A quantum dot of 14 unit cubes in three layers

Layer 1:
· · · ·
A B · ·
· C · ·

Layer 2:
· · D E
F G H I
J K · ·

Layer 3:
· · · ·
· · L ·
· M N ·

Layers are stacked along z, with x to the right and y up the page. Bound the lowest eigenvalue λ of the continuum −∇² in the union of A to N, with ψ = 0 on its surface. Then bound the probabilities of some well-occupied cubes.

Bounds, including those on probabilities, are rounded outwards (lower ones down, upper ones up). Gaps and the probabilities' ranges come from the printed bounds.

Enlarging the dot lowers λ, so the enclosing 4×3×3 box gives λ ≥ π²(1/16 + 1/9 + 1/9) ≥ 2.810. The ball of the same volume 14, with a radius just under 1.4952, lies lower too (Faber–Krahn), so λ ≥ π²/1.4952² ≥ 4.414. Along a wall-to-wall chord of length ℓ, the kinetic energy is at least π²/ℓ² per unit probability. Summed over the axis-parallel chords through a point, 1/ℓ² is 1/16 + 1/4 + 1/4 = 9/16 in F, G and H; 1/9 + 1/4 + 1/4 = 11/18 in K; 1/4 + 1/4 + 1/4 = 3/4 in B; 1/16 + 1/4 + 1 = 21/16 in I; 1/9 + 1/4 + 1 = 49/36 in C and M; 1/4 + 1/4 + 1 = 3/2 in A, D, E, J, L and N. So λ ≥ 9π²/16 ≥ 5.551.

A plane section, which costs at least its own lowest level (certified separately), can replace two of the chords. Each cube then pays for its section and for the chord normal to it.

normal | sections and their lower bounds | a cheapest cube | λ ≥
x | BCGKM 4.69; DHLN 8.58; AFJ 9.58; EI 12.33 | G: 4.69 + π²/16 | 5.30
y | ABFGHIL 4.65; CJKMN 7.68; DE 12.33 | B: 4.65 + π²/4 | 7.11
z | DEFGHIJK 4.47; ABC, LMN 9.58 | K: 4.47 + π²/9 | 5.56

The inscribed 2×1×2 box ABFG gives λ ≤ 3π²/2 ≤ 14.81. A better trial state mixes the normalized ground states of four boxes, each extended by zero: u₁ on ABFG (2×1×2, level 14.81), u₂ on BCGK (1×2×2, level 14.81), u₃ on FGJK (2×2×1, level 14.81) and u₄ on CKM (1×1×3, level 20.84). Where they overlap, (∫uᵢuⱼ, ∫∇uᵢ·∇uⱼ) is (0.360, 2.67) for u₁u₂, u₁u₃ and u₂u₃; (0.486, 6.54) for u₂u₄; (0.258, 1.56) for u₃u₄. These are rounded to the safe side, and ψ = 10u₁ + 10u₂ + 10u₃ + u₄ has ∫ψ² ≥ 531.88 and ∫|∇ψ|² ≤ 6227.84, so λ ≤ 11.71.

Hersch's method gives each shared face its own number p, and adds p∫ψ² over that face to the energy on one side and −p∫ψ² on the other, which changes nothing in total. Each cube then separates into intervals with these Robin coefficients at their ends (∞ at walls), and λ is at least the lowest cube's level. The table gives each interval's two coefficients and its ground state, with rounded constants and coordinates measured within the cube, and adds up the exact levels, each rounded down.

cube | x ends: ground state | y | z | level ≥
A | (∞, −1.3): sinh(0.978x) | (∞, ∞): sin(πy) | (∞, −1): z | −0.96 + 9.86 = 8.90
B | (1.3, ∞): sin(2.12(1−x)) | (1.1, ∞): sin(2.06(1−y)) | (∞, −0.9): sin(0.542z) | 4.49 + 4.24 + 0.29 = 9.02
C | (∞, ∞): sin(πx) | (∞, −1.1): sinh(0.553y) | (∞, −1.2): sinh(0.790z) | 9.86 − 0.31 − 0.63 = 8.92
D | (∞, 2): sin(2.29x) | (−2.5, ∞): sinh(2.46(1−y)) | (∞, ∞): sin(πz) | 5.23 − 6.08 + 9.86 = 9.01
E | (−2, ∞): sinh(1.92(1−x)) | (0.1, ∞): sin(1.63(1−y)) | (∞, ∞): sin(πz) | −3.67 + 2.66 + 9.86 = 8.85
F | (∞, −0.6): sin(1.05x) | (0.7, ∞): sin(1.92(1−y)) | (1, ∞): sin(2.03(1−z)) | 1.10 + 3.68 + 4.11 = 8.89
G | (0.6, 1.5): cos(1.29x − 0.43) | (0.4, ∞): sin(1.79(1−y)) | (0.9, ∞): sin(1.99(1−z)) | 1.67 + 3.20 + 3.97 = 8.84
H | (−1.5, 1.9): sinh(1.48(1−x) + 1.0) | (∞, 2.5): sin(2.38y) | (∞, 2.2): sin(2.33z) | −2.20 + 5.66 + 5.41 = 8.87
I | (−1.9, ∞): sinh(1.80(1−x)) | (∞, −0.1): sin(1.50y) | (∞, ∞): sin(πz) | −3.24 + 2.26 + 9.86 = 8.88
J | (∞, −1.5): sinh(1.29x) | (∞, −0.7): sin(0.921y) | (∞, ∞): sin(πz) | −1.66 + 0.84 + 9.86 = 9.04
K | (1.5, ∞): sin(2.17(1−x)) | (∞, −0.4): sin(1.26y) | (1.2, 2.4): cos(1.62z − 0.64) | 4.72 + 1.59 + 2.61 = 8.92
L | (∞, ∞): sin(πx) | (0.7, ∞): sin(1.92(1−y)) | (−2.2, ∞): sinh(2.14(1−z)) | 9.86 + 3.68 − 4.58 = 8.96
M | (∞, 1.5): sin(2.17x) | (∞, ∞): sin(πy) | (−2.4, ∞): sinh(2.36(1−z)) | 4.72 + 9.86 − 5.56 = 9.02
N | (−1.5, ∞): sinh(1.29(1−x)) | (∞, −0.7): sin(0.921y) | (∞, ∞): sin(πz) | −1.66 + 0.84 + 9.86 = 9.04

Hence λ ≥ 8.84, set by G, which beats the planes' 7.11. Subdividing tightens this. Each row below uses the optimal p on its grid for the lower bound, and Rayleigh–Ritz with piecewise triquadratic functions for the upper one. Graded parts grow as 1:3:5 from both ends.

parts per side | numbers p | functions | lower | upper | gap/upper | time
1 | 18 | 36 | 8.93 | 10.49 | 15% | 8 ms
2 equal | 240 | 552 | 9.33 | 10.22 | 8.7% | 30 ms
4 equal | 2304 | 5712 | 9.68 | 10.12 | 4.3% | 0.4 s
4 graded | 2304 | 5712 | 9.80 | 10.09 | 2.9% | 0.6 s
6 graded | 8208 | 20856 | 9.92 | 10.07 | 1.5% | 3.3 s

Add a potential ±v where the ground state has probability P. As a trial state it gives λ(±v) ≤ λ ± vP, so with λ ≤ 10.07, Hersch's lower bounds on λ(+v) and λ(−v) confine P.

place | v | λ(+v) ≥ | λ(−v) ≥ | proved range of P | best trial state
G | 5 | 11.05 | 7.84 | 19.6% to 44.6% | 32.1%
K | 5 | 10.54 | 8.29 | 9.4% to 35.6% | 20.3%
B | 5 | 10.34 | 8.71 | 5.4% to 27.2% | 15.0%